Building the Kantorovich potential of six electrons on 8 sites of a kagome lattice

A finite lattice model has six electrons, at most two per site. Along two unit vectors at 60°, the sites are A (3,0), B (0,1), C (1,1), D (2,1), E (3,1), F (1,2), G (0,3), H (1,3):

       A
  B C D E
     F
    G H

The softened Coulomb pair energy 200/√(r² + 2) is rounded to w = 115, 89, 82, 67, 60 at squared distances r² = 1, 3, 4, 7, 9. A pair on one site has w = 141. The mean occupations are ρ = A 0.5, B 1.35, C 0.9, D 0.6, E 0.4, F 0.75, G 0.9, H 0.6. A plan is a mixture of configurations (lists of occupied sites) with these means, and V is the least mean repulsion of any plan. No quantum state with these occupations has less.

The pair energies are
    A   B   C   D   E   F   G   H
A 141  67  89 115 115  82  60  67
B     141 115  82  60  89  82  67
C         141 115  82 115  89  82
D             141 115 115  82  89
E                 141  89  67  82
F                     141 115 115
G                         141 115
H                             141

Given any potential u on the sites, call a configuration's repulsion minus its sum of u its net energy. If c is the lowest of the 784 net energies, averaging gives V ≥ c + Σ u_i ρ_i. Start from the Hartree potential Σ_j w_ij ρ_j, rounded: u = A 512, B 581, C 644, D 616, E 514, F 648, G 579, H 558. The lowest is ABCDGH, with c = 1316 − 512 − 581 − 644 − 616 − 579 − 558 = −2174, so V ≥ −2174 + 3537.05 = 1363.05.

If every lowest configuration has at most k electrons in a set S, but ρ(S) > k, raising u on S by δ gains δ(ρ(S) − k), until a fuller configuration ties. Each step scans many sets for an S with a large gain. It lists the configurations that are lowest, then one that ties with them soonest and its present net energy.
1. S = BCDF has ρ = 3.6 but gets 3 from ABCDGH. BCDEFG has 4 there, at 1412 − 581 − 644 − 616 − 514 − 648 − 579 = −2170, so δ = 4. Now u = (512, 585, 648, 620, 514, 652, 579, 558), c = −2186, V ≥ 1365.45.
2. S = BC has ρ = 2.25 but gets 2 from ABCDGH, BCDEFG. BCCEGH has 3 there, at 1350 − 585 − 648 − 648 − 514 − 579 − 558 = −2182, so δ = 4. Now u = (512, 589, 652, 620, 514, 652, 579, 558), c = −2194, V ≥ 1366.45.
3. S = ABCDEFH has ρ = 5.1 but gets 5 from ABCDGH, BCCEGH, BCDEFG. ABBDFH has 6 there, at 1334 − 512 − 589 − 589 − 620 − 652 − 558 = −2186, so δ = 8. Now u = (520, 597, 660, 628, 522, 660, 579, 566), c = −2234, V ≥ 1367.25.
4. S = ABCFG has ρ = 4.4 but gets 4 from ABBDFH, ABCDGH, BBCEFH, BCCEFH, BCCEGH, BCDEFG. ABBCFH has 5 there, at 1367 − 520 − 597 − 597 − 660 − 660 − 566 = −2233, so δ = 1. Now u = (521, 598, 661, 628, 522, 661, 580, 566), c = −2238, V ≥ 1367.65.
5. S = BCDFGH has ρ = 5.1 but gets 5 from ABBCFH, ABBDFH, ABBFFH, ABCCFH, ABCCGH, ABCDGH, ABCFFH, ABCFGH, BBCEFH, BCCEFG, BCCEFH, BCCEGH, BCDEFG. BBCDFH has 6 there, at 1478 − 598 − 598 − 661 − 628 − 661 − 566 = −2234, so δ = 4. Now u = (521, 602, 665, 632, 522, 665, 584, 570), c = −2258, V ≥ 1368.05.
6. S = BG has ρ = 2.25 but gets at most 2 from 17 configurations. BBDDGH has 3 there, at 1365 − 602 − 602 − 632 − 632 − 584 − 570 = −2257, so δ = 1. Now u = (521, 603, 665, 632, 522, 665, 585, 570), c = −2260, V ≥ 1368.3.

The lowest configurations can now be mixed into ρ, and such a plan attains the bound:
probability | configuration | repulsion | sum of u
0.25 | ABCDGH | 1316 | 3576
0.25 | BCCEFG | 1445 | 3705
0.15 | ABCFGH | 1349 | 3609
0.15 | BBDEFG | 1350 | 3610
0.1 | ABBFFH | 1367 | 3627
0.1 | BBDDGH | 1365 | 3625
Hence V = 0.25·1316 + 0.25·1445 + 0.15·1349 + 0.15·1350 + 0.1·1367 + 0.1·1365 = 1368.3, which is 400.16 below the mean field, ½Σ_ij w_ij ρ_i ρ_j = 1768.46. Relative to that 400.16, the gap was 1.3% initially, 0.71% after step 1, 0.26% after step 3 and 0.062% after step 5.

An error in the potential leaves the bound valid, at this price:
change | a lowest configuration | change in c | change in Σ u_i ρ_i | loss
u_B + 5 | ABBCFH | −10 | 6.75 | 3.25
u_B − 5 | ABCCGH | 5 | −6.75 | 1.75
u_G + 5 | ABCCGH | −5 | 4.5 | 0.5
u_G − 5 | ABBCFH | 0 | −4.5 | 4.5
u_D + 5 | BBDDFH | −10 | 3 | 7
u_D − 5 | ABBCFH | 0 | −3 | 3
u_A + 5 | ABBCFH | −5 | 2.5 | 2.5
u_A − 5 | BBCDFH | 0 | −2.5 | 2.5